The low levels of He₄H₂⁹⁺ as a piece of the simple cubic lattice

Nuclei 1–6, of charges 2, 2, 1, 1, 2, 2, are fixed at (0,1,1), (1,0,0), (1,1,0), (1,1,1), (1,2,0) and (2,1,1), in units of 0.8. An electron in ℝ³, at distances r₁, …, r₆ from them, has H = −½Δ − 2/r₁ − 2/r₂ − 1/r₃ − 1/r₄ − 2/r₅ − 2/r₆ in atomic units. Which levels lie below −4.205, and in what order?

Bounds are rounded outwards (lower ones down, upper ones up). Gaps come from the printed bounds.

The point group D₂d makes the sites within {1,2,5,6} and {3,4} equivalent. Its 5 symmetry sectors are named here by a function that belongs to each, about the centroid, (s) being the invariant one; (x,y) is 2-fold. The second level of (s) is called 2(s). One s orbital on each of the 6 sites spans 2×(s), (x,y) and 2×(z), and the 18 p orbitals span 3×(s), 5×(x,y), 3×(z), (xy) and (xyz).

The table gives the distances Rᵢⱼ and, from their unrounded values, the potential of the other charges Zⱼ and ⟨H⟩ (rounded up) in each nucleus's own 1s orbital.
site | to 1 | to 2 | to 3 | to 4 | to 5 | to 6 | Σ Zⱼ/Rᵢⱼ | 1s energy
1 | 0 | 1.39 | 1.13 | 0.8 | 1.39 | 1.6 | 6.27 | −8.05
3 | 1.13 | 0.8 | 0 | 0.8 | 0.8 | 1.13 | 9.79 | −7.23

By Birman–Schwinger, the levels below −(2.9)²/2 are as many as the eigenvalues above 2.9 of Σ ZᵢPᵢₙ/n, where Zᵢ is site i's charge and Pᵢₙ projects on its shell n of Sturmians (hydrogen orbitals with exponent 2.9) in the inner product of −½Δ + 4.205. Past shell N, replacing 1/n by 0 can only lower that count, and by 1/(N+1) only raise it. The larger count is finite once 10/(N+1) < 2.9, from N = 3 on. Interval arithmetic gives these numbers of levels in each sector, and of states in all:
N | (s) | (x,y) | (z) | (xy) | others | states | time
2 | ≥1 | ≥0 | ≥0 | ≥0 | ≥0 | ≥1 | 5 ms
3 | 1–4 | 1–4 | 1–4 | 0–1 | 0 | 4–17 | 20 ms
4 | 2–4 | 1–2 | 1–2 | 0–1 | 0 | 5–11 | 20 ms
6 | 3 | 2 | 2 | 1 | 0 | 10 | 40 ms
So exactly 10 states, not counting spin, lie below −4.205.

Moving the exponent from 2.9 until a count changes encloses each level E.
level | N=4 (0.1 s) | N=8 (0.4 s) | N=12 (2.8 s) | functions | last gap/(−E)
1(s) | [−10.16, −9.82] | [−10.069, −10.033] | [−10.060, −10.048] | 567 | 0.1%
2(s) | [−5.80, −4.68] | [−5.491, −5.441] | [−5.478, −5.463] | 567 | 0.3%
3(s) | [−4.75, −3.80] | [−4.593, −4.571] | [−4.5876, −4.5825] | 567 | 0.1%
1(x,y) | [−8.03, −6.97] | [−7.760, −7.669] | [−7.736, −7.707] | 972 | 0.4%
2(x,y) | [−5.13, −3.92] | [−4.889, −4.841] | [−4.877, −4.862] | 972 | 0.3%
1(z) | [−7.84, −6.86] | [−7.581, −7.503] | [−7.559, −7.530] | 567 | 0.4%
2(z) | [−5.75, −4.16] | [−5.412, −5.327] | [−5.389, −5.361] | 567 | 0.5%
1(xy) | [−4.76, −3.75] | [−4.654, −4.641] | [−4.6513, −4.6486] | 411 | 0.06%
Of 23 pairs of levels in different sectors, these columns order 13, 23 and 23. N = 12 proves 1(s) < 1(x,y) < 1(z) < 2(s) < 2(z) < 2(x,y) < 1(xy) < 3(s).

The first excitation, to 1(x,y), costs between 2.31 and 2.36.

With all lengths times 2, N = 12 gives 1(s) in [−5.776, −5.743], 1(x,y) in [−5.233, −5.140], 1(z) in [−5.209, −5.119], 2(s) in [−4.51, −4.40], 2(z) in [−4.202, −4.155], 2(x,y) in [−3.707, −3.674], 1(xy) in [−3.4048, −3.4000] and 3(s) in [−3.3888, −3.3837]. These enclosures don't show that any pair changes order.